The order of the levels of a power plus a logarithm

In the continuum in three dimensions, H = −∇² + V(r) (ħ = 1, mass ½), with V(r) = r + 4 ln r. A level's label starts with its number of radial nodes plus one. In what order do the lowest levels come, and how short a proof does each step have?

Bounds are rounded outwards (lower ones down, upper ones up), and each staircase's heights away from the curve that it bounds, sometimes with an extra margin. Gaps between levels come from the printed numbers.

At a fixed energy ε, w = √r times the radial function obeys w″ = Qw in the variable ln r, with Q = (ℓ + ½)² + r²(V − ε). By Sturm's theorem its zeros count the sector's levels below ε, and raising Q can only remove zeros. So a staircase above Q can prove that one level is below ε, and a staircase below Q that the next is above. The table lists consecutive levels from a validated integration, with the running number of states, not counting spin. It then gives the uncertified kinetic energy, the gap to the next level, between the middles of their intervals and relative to the lower one's kinetic energy, a separating ε, and the fewest steps found for the two staircases, with at most 60 each and round radii.

level | E between | states | ⟨T⟩ | gap | ε | steps
1s | 2.335 and 2.336 | 1 | 2.44 | 123% | 4.4 | 5 + 3
1p | 5.341 and 5.342 | 4 | 2.72 | 47% | 6 | 9 + 14
2s | 6.630 and 6.631 | 5 | 2.93 | 27% | 7.2 | 18 + 13
1d | 7.421 and 7.422 | 10 | 2.98 | 33% | 7.9 | 10 + 13
2p | 8.412 and 8.413 | 13 | 3.17 | 21% | 8.9 | 17 + 14
1f | 9.071 and 9.072 | 20 | 3.22 | 10% | 9.17 | 34 + 58
3s | 9.407 and 9.408 | 21 | 3.36 | 15% | 9.7 | 47 + 29
2d | 9.907 and 9.908 | 26 | 3.40 | 17% | 10.3 | 18 + 12
1g | 10.470 and 10.471 | 35 | 3.45 | – | – | –

Two of these pairs of staircases are written out below. On a step of height ±k², let a be k times its length in ln r. Then y = w′/w becomes k(y + k tanh a)/(k + y tanh a) for +k², and k(y − k tan a)/(k + y tan a) for −k². A finite first step starts w at y = k, and the last step adds a zero if it's entered with y < −k. A wall is an infinitely high step, which starts w at zero or ends the count. Each row gives the radius where a step ends, its height (proved in interval arithmetic), a, the new y and the zeros so far. The proof itself uses unrounded a and y.

For 1p < 6, Q = 2.25 − 6r² + r³ + 4r² ln r, and a staircase above Q must give at least one zero:
r | height | a | y | zeros
0.48 | 2.26 | – | 1.503 | 0
0.71 | 0.31 | 0.2180 | 1.027 | 0
0.92 | −1.1 | 0.2718 | 0.5776 | 0
1.15 | −2.33 | 0.3406 | 0.03224 | 0
1.85 | −3.42 | 0.8792 | −2.156 | 0
2.2 | −0.87 | 0.1616 | −3.704 | 0
2.65 | 6.11 | 0.4600 | −7.425 | 0
3.7 | 42.41 | 2.174 | 9.719 | 1
∞ | wall | – | – | 1

For 2s > 6, Q = 0.25 − 6r² + r³ + 4r² ln r, and a staircase below Q must give at most one zero:
r | height | a | y | zeros
0.082 | 0.14 | – | 0.3742 | 0
0.155 | −0.07 | 0.1685 | 0.2653 | 0
0.235 | −0.39 | 0.2599 | 0.08921 | 0
0.31 | −0.75 | 0.2399 | −0.1196 | 0
0.39 | −1.18 | 0.2494 | −0.4077 | 0
0.48 | −1.7 | 0.2707 | −0.8427 | 0
0.59 | −2.37 | 0.3177 | −1.645 | 0
0.75 | −3.36 | 0.4398 | −4.340 | 0
2 | −6.24 | 2.450 | −0.9319 | 1
2.3 | −4.66 | 0.3017 | −1.853 | 1
2.6 | −1.7 | 0.1599 | −2.676 | 1
3.1 | 3.1 | 0.3097 | −3.948 | 1
5.6 | 15.87 | 2.356 | −1.347 | 1
∞ | 203.8 | – | k ≈ 14.28 | 1

For 1d < 7.9, Q = 6.25 − 7.9r² + r³ + 4r² ln r, and a staircase above Q must give at least one zero:
r | height | a | y | zeros
0.72 | 6.26 | – | 2.502 | 0
0.99 | 1.85 | 0.4331 | 1.746 | 0
1.2 | −0.56 | 0.1440 | 1.224 | 0
1.45 | −2.34 | 0.2895 | 0.6204 | 0
1.7 | −4.18 | 0.3252 | −0.06257 | 0
2.35 | −5.52 | 0.7607 | −2.359 | 0
2.7 | −2.69 | 0.2277 | −4.108 | 0
3.2 | 5.77 | 0.4081 | −9.391 | 0
4.4 | 53.23 | 2.323 | 8.503 | 1
∞ | wall | – | – | 1

For 2p > 7.9, Q = 2.25 − 7.9r² + r³ + 4r² ln r, and a staircase below Q must give at most one zero:
r | height | a | y | zeros
0.35 | 0.8 | – | 0.8944 | 0
0.5 | −0.3 | 0.1954 | 0.5941 | 0
0.62 | −1.3 | 0.2453 | 0.2731 | 0
0.77 | −2.6 | 0.3494 | −0.2961 | 0
0.89 | −3.7 | 0.2786 | −0.8853 | 0
1.05 | −5.1 | 0.3734 | −2.091 | 0
1.25 | −6.8 | 0.4547 | −5.535 | 0
2.55 | −10.3 | 2.288 | −0.6235 | 1
2.9 | −8.2 | 0.3683 | −1.887 | 1
3.2 | −4 | 0.1969 | −2.816 | 1
3.6 | 1.7 | 0.1536 | −3.901 | 1
4.3 | 12.9 | 0.6382 | −4.841 | 1
∞ | 43.5 | – | k ≈ 6.595 | 1